Ising sawtooth chain, with J₁, J₂, J₃, J₄, J₅ and h

Each cell of an infinite sawtooth chain has spins a and b, each ±1. A prime marks a spin of the previous cell, and a double prime one of the cell before that. The energy is the sum over cells of w = J₁aa′ + J₂(ab + ab′) + J₃bb′ + J₄bb″ + J₅aa′b′ − h(a + b). Bound the least energy per cell, E₀, over all sequences, for (J₁, J₂, J₃, J₄, J₅, h) = (9, −3, 3, 5, −4, 3), (−2, 3, −2, 3, 1, 9) and (1, −2, 2, 1, 2, 2).

Write a cell (a, b) as U = ++, X = +−, Y = −+ or D = −−. A sequence is a walk v → v′ on 16 states, the last two cells, and w(x) is the cost of appending x. For any function u, u(v′) − u(v) telescopes, so E₀ ≥ min [w + u(v′) − u(v)] over all steps. Any cycle's mean cost is an upper bound, and the best u reaches the minimum mean cycle.

For (9, −3, 3, 5, −4, 3), no step is cheaper than appending U to XD, so E₀ ≥ −9 − 3 − 5 − 4 − 6 = −27. Howard's policy iteration chooses one step p from each state, at first the cheapest. It keeps the best cycle, reroutes the states that miss it, and solves u(v) = w − (cycle mean) + u(v′) along p. The next round takes the steps of least w + u(v′). The table gives each round's p, after rerouting, and its u.

v | w(U) | w(X) | w(Y) | w(D) | p₁ | u₁ | p₂ | u₂ | p₃ | u₃
UU | 1 | −3 | 9 | −7 | D | 0 | X | 10 | X | 10
UX | 9 | 17 | −11 | −15 | D | −18 | D | −1 | D | −1
UY | −9 | −13 | 19 | 3 | X | −20 | X | 0 | X | 0
UD | −17 | −9 | 15 | 11 | U | −4 | X | 8 | X | 3
XU | −9 | 7 | −1 | 3 | U | 2 | Y | 13 | Y | 13
XX | −1 | 27 | −21 | −5 | Y | −18 | Y | 3 | Y | −2
XY | −19 | −3 | 9 | 13 | U | −8 | X | 10 | U | 5
XD | −27 | 1 | 5 | 21 | U | −14 | U | 0 | U | 0
YU | 1 | −3 | 9 | −7 | D | 0 | X | 10 | X | 10
YX | 9 | 17 | −11 | −15 | D | −18 | D | −1 | D | −1
YY | −9 | −13 | 19 | 3 | X | −20 | X | 0 | X | 0
YD | −17 | −9 | 15 | 11 | U | −4 | X | 8 | X | 3
DU | −9 | 7 | −1 | 3 | U | 2 | Y | 13 | Y | 13
DX | −1 | 27 | −21 | −5 | Y | −18 | Y | 3 | Y | −2
DY | −19 | −3 | 9 | 13 | U | −8 | X | 10 | U | 5
DD | −27 | 1 | 5 | 21 | U | −14 | U | 0 | U | 0

Gaps are relative to the full range of the energy per cell, from the minimum to the maximum mean cycle, 41.
Round 1: repeating (DUU) gives E₀ ≤ −11. A worst step, UD → DX, gives E₀ ≥ −9 − 18 + 4 = −23, a gap of 29%.
Round 2: repeating (XDUY) gives E₀ ≤ −14. A worst step, XY → YU, gives E₀ ≥ −19 + 10 − 10 = −19, a gap of 12%.
Round 3: repeating (XDUY) gives E₀ ≤ −14. Take u = u₃. Then no excess Δ = w + u(v′) − u(v) + 14 is negative:

v | u | Δ(U) | Δ(X) | Δ(Y) | Δ(D)
UU | 10 | 15 | 0 | 13 | 0
UX | −1 | 37 | 30 | 9 | 0
UY | 0 | 15 | 0 | 33 | 20
UD | 3 | 7 | 0 | 31 | 22
XU | 13 | 2 | 7 | 0 | 7
XX | −2 | 28 | 41 | 0 | 11
XY | 5 | 0 | 5 | 18 | 25
XD | 0 | 0 | 13 | 24 | 35
YU | 10 | 15 | 0 | 13 | 0
YX | −1 | 37 | 30 | 9 | 0
YY | 0 | 15 | 0 | 33 | 20
YD | 3 | 7 | 0 | 31 | 22
DU | 13 | 2 | 7 | 0 | 7
DX | −2 | 28 | 41 | 0 | 11
DY | 5 | 0 | 5 | 18 | 25
DD | 0 | 0 | 13 | 24 | 35

Δ vanishes along XD → DU → UY → YX → XD, which repeats (UYXD), so E₀ = −J₁ − J₄ = −14. The only other such cycle, (UDXY), shares no state with it, so there is no residual entropy. Now vary J₂ alone. As E₀ is concave, certificates at the crossings and limits (not shown) prove the whole table.

a ground state | E₀ | range
(U) | 7 + 2J₂ | J₂ ≤ −35/2
(UUXD) | (2J₂ − 21)/2 | −35/2 ≤ J₂ ≤ −7/2
(UYXD) | −14 | −7/2 ≤ J₂ ≤ 13/2
(XYYD) | (−15 − 2J₂)/2 | 13/2 ≤ J₂ ≤ 41/2
(Y) | 13 − 2J₂ | J₂ ≥ 41/2

For (−2, 3, −2, 3, 1, 9), no step is cheaper than appending U to XX, so E₀ ≥ −2 + 2 − 3 − 1 − 18 = −22.

v | w(U) | w(X) | w(Y) | w(D) | p₁ | u₁ | p₂ | u₂ | p₃ | u₃
UU | −12 | −2 | −4 | 18 | U | 0 | U | 0 | X | 0
UX | −16 | −14 | 8 | 22 | U | −10 | X | −18 | X | −12
UY | −10 | 0 | −6 | 16 | U | 2 | U | 2 | X | 2
UD | −10 | −8 | 2 | 16 | U | −4 | X | −12 | X | −6
XU | −18 | 4 | −10 | 24 | U | −6 | U | −6 | U | −4
XX | −22 | −8 | 2 | 28 | U | −16 | U | −16 | U | −12
XY | −16 | 6 | −12 | 22 | U | −4 | U | −4 | U | −2
XD | −16 | −2 | −4 | 22 | U | −10 | U | −10 | U | −6
YU | −12 | −2 | −4 | 18 | U | 0 | U | 0 | X | 0
YX | −16 | −14 | 8 | 22 | U | −10 | X | −18 | X | −12
YY | −10 | 0 | −6 | 16 | U | 2 | U | 2 | X | 2
YD | −10 | −8 | 2 | 16 | U | −4 | X | −12 | X | −6
DU | −18 | 4 | −10 | 24 | U | −6 | U | −6 | U | −4
DX | −22 | −8 | 2 | 28 | U | −16 | U | −16 | U | −12
DY | −16 | 6 | −12 | 22 | U | −4 | U | −4 | U | −2
DD | −16 | −2 | −4 | 22 | U | −10 | U | −10 | U | −6

Gaps are relative to the full range, 36.
Round 1: repeating (U) gives E₀ ≤ −12. A worst step, UX → XX, gives E₀ ≥ −14 − 16 + 10 = −20, a gap of 22%.
Round 2: repeating (U) gives E₀ ≤ −12. A worst step, UU → UX, gives E₀ ≥ −2 − 18 = −20, a gap of 22%.
Round 3: repeating (XXUU) gives E₀ ≤ −14. Take u = u₃. Then no excess Δ = w + u(v′) − u(v) + 14 is negative:

v | u | Δ(U) | Δ(X) | Δ(Y) | Δ(D)
UU | 0 | 2 | 0 | 12 | 26
UX | −12 | 6 | 0 | 32 | 42
UY | 2 | 2 | 0 | 8 | 22
UD | −6 | 6 | 0 | 20 | 30
XU | −4 | 0 | 10 | 10 | 36
XX | −12 | 0 | 6 | 26 | 48
XY | −2 | 0 | 10 | 6 | 32
XD | −6 | 0 | 6 | 14 | 36
YU | 0 | 2 | 0 | 12 | 26
YX | −12 | 6 | 0 | 32 | 42
YY | 2 | 2 | 0 | 8 | 22
YD | −6 | 6 | 0 | 20 | 30
DU | −4 | 0 | 10 | 10 | 36
DX | −12 | 0 | 6 | 26 | 48
DY | −2 | 0 | 10 | 6 | 32
DD | −6 | 0 | 6 | 14 | 36

Δ vanishes along XX → XU → UU → UX → XX, which repeats (UUXX), so E₀ = J₁ − J₄ − h = −14. No other cycle ties. A cheapest fault, …(UUXX) UUUXX (UUXX)…, pays 2 on UU → UU. Now vary h ≥ 0 alone.

a ground state | E₀ | range
(X) | −8 | 0 ≤ h ≤ 2
(UYXX) | (−14 − h)/2 | 2 ≤ h ≤ 4
(UUXX) | −5 − h | 4 ≤ h ≤ 11
(U) | 6 − 2h | h ≥ 11

For (1, −2, 2, 1, 2, 2), no step is cheaper than appending U to XY, so E₀ ≥ −1 − 4 + 2 − 1 − 2 − 4 = −10.

v | w(U) | w(X) | w(Y) | w(D) | p₁ | u₁ | p₂ | u₂ | p₃ | u₃ | p₄ | u₄
UU | −2 | 0 | 4 | −2 | U | 0 | X | 0 | D | 8/3 | D | 8/3
UX | −6 | 4 | 0 | 2 | U | −6 | U | −10/3 | U | 10/3 | Y | 2
UY | −8 | −6 | 10 | 4 | U | −6 | X | −6 | X | 2 | U | −2/3
UD | −4 | 6 | −2 | 0 | U | −4 | Y | −16/3 | Y | 0 | Y | 0
XU | −4 | 2 | 2 | 0 | U | −2 | U | −2/3 | D | 14/3 | U | 10/3
XX | −8 | 6 | −2 | 4 | U | −8 | U | −16/3 | U | 4/3 | Y | 0
XY | −10 | −4 | 8 | 6 | U | −8 | U | −20/3 | U | −8/3 | U | −8/3
XD | −6 | 8 | −4 | 2 | U | −6 | Y | −22/3 | Y | −2 | Y | −2
YU | −2 | 0 | 4 | −2 | U | 0 | X | 0 | D | 8/3 | D | 8/3
YX | −6 | 4 | 0 | 2 | U | −6 | U | −10/3 | U | 10/3 | Y | 2
YY | −8 | −6 | 10 | 4 | U | −6 | X | −6 | X | 2 | U | −2/3
YD | −4 | 6 | −2 | 0 | U | −4 | Y | −16/3 | Y | 0 | Y | 0
DU | −4 | 2 | 2 | 0 | U | −2 | U | −2/3 | D | 14/3 | U | 10/3
DX | −8 | 6 | −2 | 4 | U | −8 | U | −16/3 | U | 4/3 | Y | 0
DY | −10 | −4 | 8 | 6 | U | −8 | U | −20/3 | U | −8/3 | U | −8/3
DD | −6 | 8 | −4 | 2 | U | −6 | Y | −22/3 | Y | −2 | Y | −2

Gaps are relative to the full range, 44/3.
Round 1: repeating (U) gives E₀ ≤ −2. A worst step, UU → UX, gives E₀ ≥ −6, a gap of 27%.
Round 2: repeating (XUU) gives E₀ ≤ −10/3. A worst step, UU → UD, gives E₀ ≥ −2 − 16/3 = −22/3, a gap of 27%.
Round 3: repeating (YUD) gives E₀ ≤ −14/3. A worst step, UY → YU, gives E₀ ≥ −8 + 8/3 − 2 = −22/3, a gap of 18%.
Round 4: repeating (YUD) gives E₀ ≤ −14/3. Take u = u₄. Then no excess Δ = w + u(v′) − u(v) + 14/3 is negative:

v | u | Δ(U) | Δ(X) | Δ(Y) | Δ(D)
UU | 8/3 | 8/3 | 4 | 16/3 | 0
UX | 2 | 0 | 20/3 | 0 | 8/3
UY | −2/3 | 0 | 4/3 | 44/3 | 28/3
UD | 0 | 4 | 32/3 | 0 | 8/3
XU | 10/3 | 0 | 16/3 | 8/3 | 4/3
XX | 0 | 0 | 32/3 | 0 | 20/3
XY | −8/3 | 0 | 16/3 | 44/3 | 40/3
XD | −2 | 4 | 44/3 | 0 | 20/3
YU | 8/3 | 8/3 | 4 | 16/3 | 0
YX | 2 | 0 | 20/3 | 0 | 8/3
YY | −2/3 | 0 | 4/3 | 44/3 | 28/3
YD | 0 | 4 | 32/3 | 0 | 8/3
DU | 10/3 | 0 | 16/3 | 8/3 | 4/3
DX | 0 | 0 | 32/3 | 0 | 20/3
DY | −8/3 | 0 | 16/3 | 44/3 | 40/3
DD | −2 | 4 | 44/3 | 0 | 20/3

Δ vanishes along DY → YU → UD → DY, which repeats (UDY), so E₀ = (2J₂ − J₁ − J₃ − J₄ − 3J₅)/3 = −14/3. No other cycle ties. A cheapest fault, …(UDY) UDDY (UDY)…, pays 8/3 on UD → DD. Now vary J₂ alone.

a ground state | E₀ | range
(U) | 2 + 2J₂ | J₂ ≤ −4
(UDY) | (2J₂ − 10)/3 | −4 ≤ J₂ ≤ −1
(UYX) | (−14 − 2J₂)/3 | −1 ≤ J₂ ≤ 2
(UYXX) | −4 − J₂ | 2 ≤ J₂ ≤ 6
(X) | 2 − 2J₂ | J₂ ≥ 6